The ground-state spin of spins 5/2 on a pentagonal antiprism

All 10 sites have spin s = 5/2. H = Σ J Sᵢ·Sⱼ over 20 bonds:
J = 2 on 1–2, 1–5, 2–3, 3–4, 4–5, 6–7, 6–10, 7–8, 8–9, 9–10
J = −1 on 1–6, 1–7, 2–7, 2–8, 3–8, 3–9, 4–9, 4–10, 5–6, 5–10
Without diagonalizing, which total spin from 0 to 25 has the least energy E(S)? M is the total Sᶻ.

Bounds are rounded outwards (lower ones down, upper ones up). Differences and the percentage come from the printed bounds.

Lieb–Mattis fails on the loop 1–2–7–1, with its 1 antiferromagnetic bond. A best collinear state turns 2, 5, 6, 8 down and frustrates 1–6, 2–7, 3–4, 3–8, 5–10, 9–10, for an energy −187.5 + 2×50 = −87.5 and |M| = 5. Others tie with it at |M| = 0.

S(A) sums the spins on the sites A, and a ⊗ b → c gives the sizes of two spins and of their sum. In a coupled state Sᵢ acts as gᵢS(A) (projection theorem), with g = 1 at first. Joining A to B adds the energy K times the product S(A)·S(B), where K = Σ J gᵢgⱼ over the bonds between them:
  Align S(2,5) to 5: g = 1/2.
  Align S(8,10) to 5: g = 1/2.
  S₆ with S₇, 5/2 ⊗ 5/2 → 1: product (2 − 8.75 − 8.75)/2 = −7.75, K = 2, energy −15.5; g scales by 1/2 and 1/2.
  S(6,7) with S₉, 1 ⊗ 5/2 → 7/2: product (15.75 − 2 − 8.75)/2 = 2.5, K = 0, energy 0; g scales by (2 + 2.5)/15.75 = 2/7 and 5/7.
  S(6,7,9) with S(8,10), 7/2 ⊗ 5 → 3/2: product (3.75 − 15.75 − 30)/2 = −21, K = 2×2×(1/7)×(1/2) + 2×2×(1/2)×(5/7) = 12/7, energy −36; g scales by (15.75 − 21)/3.75 = −7/5 and 12/5.
  S(2,5) with S(6…10), 5 ⊗ 3/2 → 13/2: product (48.75 − 30 − 3.75)/2 = 7.5, K = −2×1×(−1/5)×(1/2) − 2×1×(1/2)×(6/5) = −1, energy −7.5; g scales by (30 + 7.5)/48.75 = 10/13 and 3/13.
  S₃ with S₄, 5/2 ⊗ 5/2 → 2: product (6 − 8.75 − 8.75)/2 = −5.75, K = 2, energy −11.5; g scales by 1/2 and 1/2.
  S(2,5…10) with S(3,4), 13/2 ⊗ 2 → 9/2: product (24.75 − 48.75 − 6)/2 = −15, K = 2×2×(5/13)×(1/2) − 2×1×(18/65)×(1/2) − 2×1×(−3/13)×(1/2) = 47/65, energy −141/13; g scales by (48.75 − 15)/24.75 = 15/11 and −4/11.
  S₁ with S(2…10), 5/2 ⊗ 9/2 → 2: product (6 − 8.75 − 24.75)/2 = −13.75, K = 2×2×(75/143) − 2×1×(−9/143) = 318/143, energy −795/26.
So min E ≤ −15.5 − 36 − 7.5 − 11.5 − 141/13 − 795/26 = −1455/13, with S = 2. A matrix-product state certifies E(0) ≤ −138.6. Any sector with a lower bound above that is out.

Split H − 12M into solvable pieces, whose minima add up to a lower bound. M′ is a piece's own M:
  2 S₁·S₂ − 6M′ is least at 5/2 ⊗ 5/2 → 2: 2×(−5.75) − 6×2 = −23.5; likewise S₁·S₅, S₂·S₃, S₃·S₄, S₄·S₅, S₆·S₇, S₆·S₁₀, S₇·S₈, S₈·S₉ and S₉·S₁₀
  −S₁·S₆ is least at 5/2 ⊗ 5/2 → 5: −6.25; likewise S₁·S₇, S₂·S₇, S₂·S₈, S₃·S₈, S₃·S₉, S₄·S₉, S₄·S₁₀, S₅·S₆ and S₅·S₁₀
The pieces' fields total 2×6 = 12 on every site. The sum is −10×23.5 − 10×6.25 = −297.5, so at M = S, E(S) ≥ −297.5 + 12S. That reaches −138.6 at S ≈ 13.24, and excludes S ≥ 14.

A moment bound minimizes ⟨H⟩ requiring only ⟨O†O⟩ ≥ 0 for spin polynomials O of a given degree (at degree 3, scalars and vectors on connected sites), and that S² acts as S(S+1) in the moments used. Optimality adds two facts about a sector's lowest state: ⟨[H, Sᵢ·Sⱼ×Sₖ]⟩ = 0, and ⟨[O, [H, O]]⟩ ≥ 0 for O = Σ c Sᵢ·Sⱼ. Certified bounds on E(S) (costs are for S = 0), with a dash where one wasn't run:
S | multiplets | degree 1 (5 moments, <0.1 s) ≥ | degree 2 (76, <0.1 s) ≥ | + optimality (76, <0.1 s) ≥ | + degree 3 (517, 0.7 s) ≥ | trial ≤
0 | 70,146 | −168.62 | −140.20 | −139.90 | −138.94 | −138.60
1 | 204,050 | −168.04 | −139.59 | −139.34 | −138.34 | −137.63
2 | 319,725 | −166.87 | −138.38 | – | – | −111.92
3 | 407,925 | −165.11 | −136.56 | – | – | –
4 | 463,155 | −162.77 | −134.14 | – | – | –
5 | 484,155 | −159.84 | −131.13 | – | – | –
6 | 473,670 | −156.33 | −127.53 | – | – | –
7 | 437,590 | −152.23 | −123.32 | – | – | –
8 | 383,670 | −147.55 | −118.51 | – | – | –
9 | 320,166 | −142.28 | −113.08 | – | – | –
10 | 254,639 | −136.42 | – | – | – | –
11 | 193,095 | −129.98 | – | – | – | –
12 | 139,545 | −122.96 | – | – | – | –
13 | 95,985 | −115.35 | – | – | – | –
The spins not listed are already excluded.

Degree 1 removes S = 10 to 13; degree 2 removes S = 2 to 9; optimality removes none; degree 3 removes S = 1. E(0) is enclosed to 0.34 (0.25% of 138.6). So the ground state has S = 0. The lowest level of another spin lies between −138.38 + 138.6 = 0.22 and −137.63 + 138.94 = 1.31 higher.

Uncertified, symmetrized ⟨Sᵢ·Sⱼ⟩ at S = 0 in the last relaxation (trial state in brackets), for one bond of each symmetry class: −6.10 (−6.08) on 1–2, 1.69 (1.70) on 1–6.